Relaxation rate of a facilitated spin chain with a softened constraint

In equilibrium the sites of an infinite chain independently hold 0 or 1, with probabilities 1/3 and 2/3. Site i is redrawn at rate 1 if at least one of the sets {i − 1, i + 2}, {i + 1, i + 2} and {i + 2, i + 3} holds only 1's, and at rate 1/20 otherwise. Bound the generator's gap Δ.

All bounds are rounded outwards (lower ones down, upper ones up). The percentage width comes from the printed bounds, as does the percentage after “at least”, which is rounded down.

Minus the generator is H = Σhᵢ, where hᵢ = g(1 − average over site i), and the rate g depends on the context, which is written with a dot for that site. Comparison with independent sites gives Δ ≥ 1/20.

On 2 free sites (in parentheses) between fixed ones, the nonzero blocks of H are
0(00,01,10,11)000 (and 3 more with this spectrum): [[4,−2,−2,0], [−1,3,0,−2], [−1,0,3,−2], [0,−1,−1,2]]/60, eigenvalues 0, 1/20 (×2), 1/10
0(00,01,10,11)010 (and 3 more with this spectrum): [[4,−2,−2,0], [−1,3,0,−2], [−1,0,41,−40], [0,−1,−20,21]]/60, characteristic polynomial x(20x − 1)(1200x² − 1320x + 101), eigenvalues 0, 1/20, (33 − √786)/60, (33 + √786)/60
0(00,01,10,11)011 (and 3 more with this spectrum): [[42,−40,−2,0], [−20,22,0,−2], [−1,0,41,−40], [0,−1,−20,21]]/60, eigenvalues 0, 1/20, 1, 21/20
0(00,01,10,11)110 (and 3 more with this spectrum): [[4,−2,−2,0], [−1,3,0,−2], [−1,0,3,−2], [0,−1,−1,2]]/3, eigenvalues 0, 1 (×2), 2

On 3 free sites, the slowest blocks of H are
0(000,001,010,011,100,101,110,111)000 (and 1 more with this spectrum): [[6,−2,−2,0,−2,0,0,0], [−1,5,0,−2,0,−2,0,0], [−1,0,5,−2,0,0,−2,0], [0,−1,−1,42,0,0,0,−40], [−1,0,0,0,5,−2,−2,0], [0,−1,0,0,−1,4,0,−2], [0,0,−1,0,−1,0,4,−2], [0,0,0,−20,0,−1,−1,22]]/60, characteristic polynomial x(20x − 1)²(10x − 1)²(9000x³ − 11250x² + 2100x − 97), eigenvalues 0, 1/20 (×2), 0.0733, 1/10 (×2), 0.142, …
0(000,001,010,011,100,101,110,111)010: [[6,−2,−2,0,−2,0,0,0], [−1,5,0,−2,0,−2,0,0], [−1,0,43,−40,0,0,−2,0], [0,−1,−20,61,0,0,0,−40], [−1,0,0,0,5,−2,−2,0], [0,−1,0,0,−1,4,0,−2], [0,0,−1,0,−1,0,42,−40], [0,0,0,−20,0,−1,−20,41]]/60, eigenvalues 0, 1/20, 0.0821, (33 − √786)/60, 0.133, …

Upper bounds. A test function Σₓe^(ikx)uₓ gives Δ ≤ f/S, its Dirichlet form over its variance, per site. Below, [w] is 1 where the string w occurs and 0 elsewhere. For u = [010] at k = π, f sums probability × rate × |change|² over one direction of each move that contributes: 0(1→0)00 2/81 × 1/60 × 1; 0(1→0)010 4/243 × 1/60 × 1; 0(1→0)011 8/243 × 1/3 × 1; 0(1→0)10 4/81 × 1/60 × 1; 01(1→0)00 4/243 × 1/60 × 1; 01(1→0)01 8/243 × 1/3 × 1; 01(1→0)10 8/243 × 1/60 × 4; 01(1→0)11 16/243 × 1/3 × 1; 11(1→0)10 16/243 × 1/60 × 1. S is the Fourier sum of the covariances at all distances, and both come from unrounded values. The best few distinct bounds from each length of string, with k the best multiple of π/2 or π/3 for each u:
u | mean | covariance at distance 0, 1, … | k | S | f | Δ ≤
[0] | 1/3 | 2/9 | 0 | 2/9 | 1069/7290 | 0.660
[00] | 1/9 | 8/81, 2/81 | 0 | 4/27 | 416/3645 | 104/135
[11] | 4/9 | 20/81, 8/81 | 0 | 4/9 | 82/243 | 41/54
[000] | 1/27 | 26/729, 8/729, 2/729 | 0 | 46/729 | 269/7290 | 269/460
[010] | 2/27 | 50/729, −4/729, 8/729 | π | 74/729 | 119/2430 | 357/740
[0000] | 1/81 | 80/6561, 26/6561, 8/6561, 2/6561 | 0 | 152/6561 | 86/6561 | 43/76
[01010] | 4/243 | 956/59049, −16/59049, 200/59049, −16/59049, … | π | 1484/59049 | 716/59049 | 179/371
[000000] | 1/729 | 0.00137, 0.000455, 80/531441, 26/531441, … | 0 | 0.002717 | 0.001639 | 0.604
Optimizing u on 2, 3, 7, 9 sites (2, 4, 64, 256 parameters, 0.7 s) gives Δ ≤ 0.652, 0.368, 0.257, 0.245 at k = 0.

Lower bounds. Let εₘ be the least nonzero level of m consecutive terms with the worst fixed boundary. Terms more than 3 apart commute, so their products are ≥ 0, and ‖h‖ ≤ 1. Squaring the block and adding its translates, as Knabe did, then gives Δ ≥ (mεₘ − 3²)/(m − 3), which no length below makes positive. More flexibly, a semidefinite program makes Σᵢⱼhᵢhⱼ/(m − |i − j|) − γΣhᵢ/m + Y⊗1 − 1⊗Y ≥ 0 on the block, where Y acts on the excited states of m − 1 terms, within each class of strings that they connect. Over all translates Y cancels and only distant products are missing, so H² ≥ γH and Δ ≥ γ.
m | largest matrix | εₘ ≥ | that boundary | unknowns in Y | γ | seconds
4 | 16 | 1/20 | 0…000 | 448 | 0.00628 | 0.2
5 | 32 | 1/20 | 0…000 | 1920 | 0.149 | 2
6 | 64 | 1/20 | 0…000 | 7936 | 0.156 | 78
7 | 128 | 0.049999 | 0…000 | – | not run | 0.1
8 | 256 | 0.049999 | 0…000 | – | not run | 0.5

What mattered at m = 5. Each version of that inequality is limited by a worst block state (uncertified), whose products at distance 0, 1, … add up to about the best γ, in units of its energy. With Y = 0 it has 43, 13, 16, 22, 6% of its energy on successive terms (averaged over degenerate states), whereas Y forces equal shares.
version | % of its energy in the leading contexts | products by distance | γ
Y = 0 | 0·011: 25, 1·111: 21, 0·111: 21, 1·011: 9, the rest: 24 | 0.835, 0.142, −0.593, −0.560, 0.029 | none
no products beyond distance 3 | 1·111: 21, 1·011: 11, 0·111: 10, 1·110: 9, the rest: 49 | 0.6701, 0.0020, −0.6219, −0.0216 | 0.0285
full | 1·101: 19, 1·100: 11, 0·101: 11, 1·001: 10, the rest: 49 | 0.207, 0.003, −0.097, −0.016, 0.052 | 0.149

So 0.156 ≤ Δ ≤ 0.245, a width of 36% of the upper bound. The level ε₈ ≤ 0.050001, with ≈0, ≈0, ≈0, ≈0, ≈0, ≈0, 50, 50% of its energy on successive terms (averaged over its degenerate states), lies at least 67% below Δ: the ends put it inside the bulk gap.